Cutting a C₂₂H₁₆ hydrocarbon with four hexagons into fragments: lower bounds in the Hubbard model

The molecule is C₂₂H₁₆, with the SMILES C=Cc1cc2c(C=C)cc3ccccc3c2c2ccccc12. Its 22 carbons, numbered in that order, have one π orbital each, and the 25 bonds are 1–2–…–8, 9–10–…–22, 3–22, 5–16, 6–9, 10–15 and 17–22. The Hamiltonian is H = −t Σ hᵢⱼ + U Σ nᵢ↑nᵢ↓, where hᵢⱼ = Σσ (c†ᵢσ cⱼσ + h.c.) hops along a bond. Here t = 1 and U = 3, so energies are in units of t.

We bound E₀, the lowest energy of this finite lattice model with 22 π electrons, using interacting pieces of at most six atoms.

Bounds are rounded outwards (lower ones down, upper ones up), unless marked “about”. Gaps and percentages come from the printed numbers.

From above, the best determinant found, which breaks spin symmetry with |n↑ − n↓| up to 0.77, gives −14.531 and a matrix-product state of bond dimension 300 gives E₀ ≤ −16.987, with a hopping energy of −26.7. For a lower bound, put xᵢ = nᵢ − 1 and qᵢ = xᵢ²/2. Since Σxᵢ = 0, the on-site terms equal 3Σqᵢ. If H is cut into pieces, E₀ is at least the sum of their lowest eigenvalues, each taken over all electron numbers N and spins S (Anderson's bound).

Start with the bonds. Each term is shared equally among those of the 25 pieces that contain it. Like pieces share a row.

piece | how many | N, S | energy ≥
−h₁₂ + 3q₁ + (3/2)q₂ | 2 | 2, 0 | −1.1697
−h₂₃ + (3/2)q₂ + q₃ | 10 | 2, 0 | −1.4704
−h₃,₂₂ + q₃ + q₂₂ | 7 | 2, 0 | −1.5616
−h₁₁,₁₂ + (3/2)(q₁₁ + q₁₂) | 6 | 2, 0 | −1.3861

So E₀ ≥ −2×1.1697 − 10×1.4704 − 7×1.5616 − 6×1.3861 = −36.2912. The pieces' ground states disagree: ⟨q₂⟩ is 0.127 in {1, 2} but 0.175 in {2, 3} (the trial state has 0.128). Moving a little of a term to the piece where it contributes the higher energy raises the sum.

The next table tunes the shares, then adds a free-electron piece that spans the whole graph (its minimum is −Σ|one-electron levels|), and then lets overlapping pieces trade terms Sᵢ·Sⱼ, xᵢxⱼ and longer hops that cancel in the sum. A piece that lies inside a larger one is dropped. A linking piece is a bond that those rings miss, with its neighbours if that makes at most six.

pieces | how many | atoms in each | equal | tuned | free piece | trades | gap/hopping energy | seconds
bonds | 25 | 2 | −36.30 | −36.16 | −25.80 | −25.80 | 33% | 5.0
stars (an atom and its neighbours) | 20 | 3–4 | −22.04 | −19.76 | −19.76 | −19.71 | 10% | 8.2
connected triples | 36 | 3 | −24.55 | −22.66 | −21.43 | −21.36 | 16% | 21
hexagons with linking pieces | 6 | 5–6 | −21.00 | −20.51 | −19.76 | −19.48 | 9.3% | 16
connected sets of four | 62 | 4 | −24.64 | −19.54 | −19.54 | −18.91 | 7.2% | 140
bonds with all their neighbours | 23 | 4–6 | −22.02 | −19.19 | −19.19 | −18.28 | 4.8% | 110

For the bonds with all their neighbours, the three steps remove 56%, 0% and 18% of the equal shares' gap. The connected sets of four end above the hexagons with linking pieces, although the latter have up to six atoms. Without the free piece, the tuned bonds do worse than simply dropping U, which gives about −30.08.

Here is a whole certificate on the hexagons with linking pieces, with the shares from the column “free piece” rounded. A piece's slack is its mean in the trial state less its bound.

piece | copies | N, S | energy ≥ | slack
−(h₁₂ + h₂₃) − 0.4h₃₄ − 0.6h₃,₂₂ + 3(q₁ + q₂) + 2.9q₃ − 0.1q₄ + 0.8q₂₂ | 1 | 4, 0 or 6, 0 | −2.193 | 0.240
−0.5(h₃₄ + h₅,₁₆) − 0.1(h₃,₂₂ + h₁₇,₂₂) − 0.7h₄₅ − 0.3h₁₆,₁₇ + 0.1q₃ + 3.1q₄ + 2q₅ + 2.2q₁₆ + 0.6q₁₇ + 0.2q₂₂ | 1 | 6, 0 | −1.447 | 0.451
−0.7h₅₆ − (h₆₇ + h₇₈) − 0.4h₆₉ + q₅ + 2.9q₆ + 3(q₇ + q₈) − 0.1q₉ | 1 | 4, 0 or 6, 0 | −2.306 | 0.298
−0.1h₅,₁₆ − 0.5h₆₉ − 0.7h₉,₁₀ − 0.3(h₁₀,₁₅ + h₁₅,₁₆) + 0.1q₆ + 3.1q₉ + 1.7q₁₀ + 1.3q₁₅ + 0.8q₁₆ | 1 | 6, 0 | −1.290 | 0.428
−0.7h₁₀,₁₁ − 0.2h₁₀,₁₅ − (h₁₁,₁₂ + h₁₂,₁₃ + h₁₃,₁₄) − 0.6h₁₄,₁₅ + 1.3q₁₀ + 3(q₁₁ + q₁₂ + q₁₃ + q₁₄) + 1.7q₁₅ | 1 | 6, 0 | −3.167 | 0.294
−0.7(h₁₇,₁₈ + h₂₁,₂₂) − 0.5h₁₇,₂₂ − (h₁₈,₁₉ + h₁₉,₂₀ + h₂₀,₂₁) + 2.4q₁₇ + 3(q₁₈ + q₁₉ + q₂₀ + q₂₁) + 2q₂₂ | 1 | 6, 0 | −3.403 | 0.341
−0.1(h₃₄ + h₆₉) − 0.3(h₃,₂₂ + h₄₅ + h₅₆ + h₉,₁₀ + h₁₀,₁₁ + h₁₇,₁₈ + h₂₁,₂₂) − 0.4(h₅,₁₆ + h₁₄,₁₅ + h₁₇,₂₂) − 0.5h₁₀,₁₅ − 0.7(h₁₅,₁₆ + h₁₆,₁₇) | 1 | free | −6.107 | 0.874

So E₀ ≥ −2.193 − 1.447 − 2.306 − 1.290 − 3.167 − 3.403 − 6.107 = −19.913. The slacks add up to 2.926, which is this certificate's gap, and 30% of that lies in the free piece. The best entry in the table of all the cuts gives −18.28 ≤ E₀ ≤ −16.987.